The best order of 7 unequal ions in a linear harmonic trap

7 classical particles move on the x axis: 3 of kind A (charge q = 2, trap energy x²), 2 of kind B (charge q = 6, trap energy 3x²) and 2 of kind C (charge q = 9, trap energy 4.5x²). A pair at distance r adds qq′/r. Find the order in the ground state, and enclose its energy E₀.

Bounds, including the cost of other orders, are rounded outwards (lower ones down, upper ones up), and the closest rival's energy down and its slack up. Percentages come from the printed bounds.

Clusters first. Write each trap energy as kx²/2. The k total 36, so Lagrange's identity bounds the trap energy below by Σ_pairs kk′r²/72, and each pair can be minimized alone.
pair | number | energy | best r | minimum
AA | 3 | (1/18)r² + 4/r | 3.302 | 1.8171
AB | 6 | (1/6)r² + 12/r | 3.302 | 5.4514
AC | 6 | (1/4)r² + 18/r | 3.302 | 8.1770
BB | 1 | (1/2)r² + 36/r | 3.302 | 16.3541
BC | 4 | (3/4)r² + 54/r | 3.302 | 24.5311
CC | 1 | (9/8)r² + 81/r | 3.302 | 36.7967
So E₀ ≥ 238.49. The sum of a triple's three such pair energies has the minimum (certified as below) AAA 6.082 (×1), ABA 13.635 (×6), ACA 19.165 (×6), ABB 29.524 (×3), ACB 40.730 (×12), ACC 56.683 (×3), BCB 72.117 (×2), BCC 95.102 (×2). Each pair lies in 5 triples, and dividing the total by 5 gives E₀ ≥ 256.94. The 35 clusters of 4, divided by 10, give 272.84. The 21 clusters of 5, divided by 10, give 286.17.

In a fixed order each pair energy is convex in x′ − x, so it lies above its tangent at trial positions, a constant force qq′/r². The particles then decouple. With G the net force on one from the others, minimizing kx²/2 − Gx gives E ≥ E_trial − Σ (kx − G)²/(2k) for that whole order. Take AABCCBA at −4.52, −3.57, −2.37, −0.69, 1.16, 2.92, 4.35. For each later particle, a row gives the distance, the pair energy and the force on that particle.
A₁ | 0.95, 4.211, 4.432 | 2.15, 5.581, 2.596 | 3.83, 4.7, 1.227 | 5.68, 3.169, 0.558 | 7.44, 1.613, 0.217 | 8.87, 0.451, 0.051
A₂ | 1.2, 10, 8.333 | 2.88, 6.25, 2.17 | 4.73, 3.805, 0.805 | 6.49, 1.849, 0.285 | 7.92, 0.505, 0.064
B₃ | 1.68, 32.143, 19.133 | 3.53, 15.297, 4.334 | 5.29, 6.805, 1.286 | 6.72, 1.786, 0.266
C₄ | 1.85, 43.784, 23.667 | 3.61, 14.958, 4.144 | 5.04, 3.571, 0.709
C₅ | 1.76, 30.682, 17.433 | 3.19, 5.643, 1.769
B₆ | 1.43, 8.392, 5.868
particle | G | kx | slack
A₁ | −9.081 | −9.04 | 0.00042
A₂ | −7.225 | −7.14 | 0.0018
B₃ | −14.09 | −14.22 | 0.0014
C₄ | −5.99 | −6.21 | 0.0027
C₅ | 10.162 | 10.44 | 0.0043
B₆ | 17.497 | 17.52 | 4.4×10⁻⁵
A₇ | 8.727 | 8.7 | 0.00018
The rows' pair energies sum to 19.725 + 22.409 + 56.031 + 62.313 + 36.325 + 8.392, and the trap adds 102.725. The minimum for AABCCBA is therefore in [307.909, 307.921].

trial for AABCCBA | lower | upper | gap/E₀
equal spacing 1.5 from −4.9, matched to the equilibrium | 270 | 316 | 15%
equilibrium rounded to 0.1 | 306.8 | 308.1 | 0.42%
equilibrium rounded to 0.01 | 307.909 | 307.921 | 0.0039%
equilibrium rounded to 0.001 | 307.919119 | 307.919140 | 6.8×10⁻⁶%
Measured from the final upper bound, the cluster bounds leave 23%, 17%, 11% and 7.1%.

The closest rival, AACCBBA, taken at −4.44, −3.47, −2.03, −0.15, 1.47, 2.98, 4.4, has the unbalanced forces −0.061, 0.033, 0.137, −0.079, −0.187, 0.127, −0.03, so it can't go below its energy less its slack, 308.512 − 0.008 = 308.504. Certifying all 108 orders (up to reflection) at their equilibria, in interval arithmetic, took 0.2 s. The table has the lowest 14 and the highest two.
rank | order | spacings | E, at least
1 | AABCCBA | 0.95, 1.21, 1.68, 1.84, 1.76, 1.43 | 307.919136
2 | AACCBBA | 0.97, 1.44, 1.88, 1.62, 1.51, 1.42 | 308.511
3 | AACBCBA | 0.97, 1.43, 1.64, 1.61, 1.75, 1.43 | 308.786
4 | ABACCBA | 1.41, 1.10, 1.24, 1.83, 1.76, 1.43 | 308.907
5 | ABCACBA | 1.43, 1.74, 1.20, 1.20, 1.74, 1.43 | 309.38
6 | AABCBCA | 0.95, 1.20, 1.67, 1.60, 1.69, 1.68 | 309.42
7 | AABBCCA | 0.94, 1.19, 1.44, 1.60, 1.93, 1.69 | 309.57
8 | AABCCAB | 0.95, 1.20, 1.68, 1.83, 1.29, 1.19 | 309.77
9 | AAACCBB | 0.93, 0.81, 1.31, 1.84, 1.65, 1.62 | 309.91
10 | AAABCCB | 0.91, 0.79, 1.09, 1.62, 1.86, 1.88 | 310.31
11 | ABBCACA | 1.41, 1.51, 1.60, 1.22, 1.26, 1.68 | 310.39
12 | ABACBCA | 1.40, 1.10, 1.23, 1.59, 1.68, 1.68 | 310.43
13 | AACBBCA | 0.97, 1.43, 1.62, 1.38, 1.67, 1.68 | 310.45
14 | AACCBAB | 0.97, 1.44, 1.87, 1.60, 1.07, 1.16 | 310.57
107 | CAAABBC | 1.21, 0.64, 0.62, 0.92, 1.34, 1.72 | 321.63
108 | CBAAABC | 1.69, 0.93, 0.60, 0.60, 0.93, 1.69 | 322.83
The first equilibrium's energy is at most 307.919137. So 307.919136 ≤ E₀ ≤ 307.919137, and the ground state is AABCCBA. Any inequivalent order costs at least 0.59 more, about 0.19% of E₀.